BH⁵⁺ at a bond length of 0.6, 5dπ state: a lower bound for an excited state, by cutting at its nodes

An electron moves around two fixed nuclei on the z axis: A, of charge 5, at z = −0.3, and B, of charge 1, at z = 0.3. The boron nucleus is A, not B. The electron's distances are a from A and b from B. In atomic units, without the constant Coulomb energy between A and B,
  H = −∇²/2 + V, with V = −5/a − 1/b.
Use the prolate spheroidal coordinates λ = 5(a + b)/3 and μ = 5(a − b)/3, and let p = λ² − μ², so that λ ≥ 1, −1 ≤ μ ≤ 1 and V = 40μ/(3p) − 20λ/p. The eigenfunctions with angular momentum 1 about the axis can be taken to be (x + iy) times a function of λ times a function of μ. E is the energy of the one with two nodes in λ and one node in μ, named here by its united-atom limit. Numerically, E ≈ −0.723008 (computed). The task is to prove E ≥ −0.724 without a basis set.

With the factor x + iy taken out, 0.18p(H + 0.724) acts as the sum of
  L = −(λ² − 1)∂²/∂λ² − 4λ∂/∂λ + 0.13032λ² − 3.6λ and
  M = −(1 − μ²)∂²/∂μ² + 4μ∂/∂μ + 2.4μ − 0.13032μ².
Let F be L's eigenvalue with two nodes, and G be M's with one node. If −0.724 is replaced by a higher energy, F + G falls, because p > 0, and it vanishes at E. So the claim is that F + G ≥ 0. Numerically F ≈ −3.9886 and G ≈ 4.0060, so the two lower bounds can afford to lose 0.0174 between them.

To bound an eigenvalue with n nodes, cut the range at any n points. Vanishing there is n conditions, so by the min–max principle the eigenvalue is at least the lowest of the pieces' own lowest eigenvalues, for functions that vanish at the cuts. Nothing is lost if the cuts are at the true nodes. By Barta's inequality, a piece's lowest eigenvalue is at least the infimum of w = Lφ/φ, or Mφ/φ, for any smooth φ that is positive inside it. Take φ to be exp(−S) times a factor that vanishes at the cuts, with separate coefficients in S on each piece. Each round works on one variable, and first tries moving its cuts, if any are free to move. If there are none, or that wins back too little of the loss, it adds a term instead. The terms to try are drawn at random from a short list, with some constants sized from the computed mean of λ on its outermost piece. They are judged by the total over the pieces, since moving the cuts can share out a gain. Optimized values are only computed. The losses come from the printed numbers, as does the final percentage, which is rounded up.

A hydrogen-like 5d orbital with this energy has its radial nodes at r ≈ 1.81 and 4.01. At that distance from the axis in the midplane, λ = √(1 + 100r²/9), so first cut at λ = 6.1 and 13.4.
On 1 ≤ λ ≤ 6.1, with φ = (6.1 − λ) exp(−αλ),
  w = −α²(λ² − 1) + (4α − 3.6)λ + 0.13032λ² − 2α(λ² − 1)/(6.1 − λ) + 4λ/(6.1 − λ).
The best choice is α ≈ 0.188, for which inf w ≈ −5.03.
On 6.1 ≤ λ ≤ 13.4, with φ = (13.4 − λ)(λ − 6.1) exp(−αλ),
  w = −α²(λ² − 1) + (4α − 3.6)λ + 0.13032λ² − (2 + 78λ − 10λ²)/((13.4 − λ)(λ − 6.1)) + 2α(19.5 − 2λ)(λ² − 1)/((13.4 − λ)(λ − 6.1)).
The best choice is α ≈ 0.257, for which inf w ≈ −4.81.
On λ ≥ 13.4, with φ = (λ − 13.4) exp(−αλ),
  w = −α²(λ² − 1) + (4α − 3.6)λ + 0.13032λ² + 2α(λ² − 1)/(λ − 13.4) − 4λ/(λ − 13.4).
The best choice is α ≈ 0.245, for which inf w ≈ −6.73.

First cut μ at the node of the united atom's spherical harmonic, μ = 0.
On −1 ≤ μ ≤ 0, with φ = −μ exp(−αμ),
  w = 2α(1 − μ²)/μ + 4 − α²(1 − μ²) + (2.4 − 4α)μ − 0.13032μ².
The best choice is α ≈ 0.000, for which inf w ≈ 1.47.
On 0 ≤ μ ≤ 1, with φ = μ exp(−αμ),
  w = 2α(1 − μ²)/μ + 4 − α²(1 − μ²) + (2.4 − 4α)μ − 0.13032μ².
The best choice is α ≈ 0.184, for which inf w ≈ 5.32.

Round 1. The bounds lose 2.7 on F and 2.5 on G, so work on F. The lowest piece is λ ≥ 13.4. A piece's level rises as it shrinks, so adjust the cuts numerically, towards equal bounds. Rounded, the new cuts are at λ = 6.3 and 13.9, and inf w on the pieces is −5.35, −5.31 and −5.43.

Round 2. The bounds lose 1.4 on F and 2.5 on G, so work on G. The lowest piece is −1 ≤ μ ≤ 0. A piece's level rises as it shrinks, so adjust the cut numerically, towards equal bounds. Rounded, the new cut is at μ = −0.1921, and inf w on the pieces is 4.0029 and 4.0030.

Round 3. The bounds lose 1.4 on F and 0.0031 on G, so work on F. An attempt to move the cuts gains little. The piece whose bound is furthest below its own computed level is λ ≥ 13.9, where the best S is about 0.24λ, for which w is 353.4, −1.1, −5.1, 17.9 and 142.3 at λ = 14, 17, 22, 35 and 61. Try another term in S:
  term | inf w on each piece
  ln(1 + λ) | −4.39, −4.44, −3.08
  λ³ | −4.88, −4.83, −5.43
  1/(1 + λ) | −4.59, −4.51, −2.22
On the unbounded piece, λ² or λ³ would send w to −∞, so neither is ever used there, and the last entry in such a row is just the old bound.
Keep 1/(1 + λ), which has the highest total, so that S = αλ + β/(1 + λ).

Round 4. The bounds lose 0.60 on F and 0.0031 on G, so work on F. The lowest piece is 1 ≤ λ ≤ 6.3. A piece's level rises as it shrinks, so adjust the cuts numerically, towards equal bounds. Rounded, the new cuts are at λ = 6 and 13.28, and inf w on the pieces is −4.170, −4.182 and −4.185.

Round 5. The bounds lose 0.20 on F and 0.0031 on G, so work on F. An attempt to move the cuts gains little. The piece whose bound is furthest below its own computed level is 1 ≤ λ ≤ 6, where the best S is about 0.33λ + 2.82/(1 + λ), for which w is −4.06, −3.98, −4.16, −3.67 and 4.06 at λ = 1.3, 2.4, 3.5, 4.6 and 5.6. Try another term in S:
  term | inf w on each piece
  1/(20 + λ) | −3.967, −4.023, −4.101
  ln(λ) | −4.045, −4.015, −4.100
  ln(20 + λ) | −3.964, −4.032, −4.093
  λ³ | −4.008, −4.063, −4.185
Keep ln(20 + λ), which has the highest total, so that S = αλ + β/(1 + λ) + γ ln(20 + λ).

Round 6. The bounds lose 0.10 on F and 0.0031 on G, so work on F. The lowest piece is λ ≥ 13.28. A piece's level rises as it shrinks, so adjust the cuts numerically, towards equal bounds. Rounded, the new cuts are at λ = 6.025 and 13.312, and inf w on the pieces is −3.9980, −3.9965 and −3.9977.

The bounds are now about −3.9980 and 4.0029, whose sum is safely positive. So it is enough to prove F ≥ −4 and G ≥ 4. On each piece, try subsets of the terms, and keep the fewest that leave room for rounding. Round their coefficients one at a time, optimizing the rest again. With these rounded coefficients, each piece's inequality is one for a polynomial on an interval, and is proved by Bernstein subdivision:
  1 ≤ λ ≤ 6.025: φ = (6.025 − λ) exp(−S) with S = 1.0495λ + 2.19/(1 + λ) − 17.4 ln(20 + λ) gives w ≥ −4
  6.025 ≤ λ ≤ 13.312: φ = (13.312 − λ)(λ − 6.025) exp(−S) with S = 0.41077λ + 3.56/(1 + λ) − 3.5 ln(20 + λ) gives w ≥ −4
  λ ≥ 13.312: φ = (λ − 13.312) exp(−S) with S = 0.35643λ + 28.9/(1 + λ) − 2 ln(20 + λ) gives w ≥ −4
  −1 ≤ μ ≤ −0.1921: φ = (−0.1921 − μ) exp(−S) with S = 0.397μ gives w ≥ 4
  −0.1921 ≤ μ ≤ 1: φ = (0.1921 + μ) exp(−S) with S = 0.402μ gives w ≥ 4
Hence F + G ≥ 0, and E ≥ −0.724, which is within 0.14% of the computed E.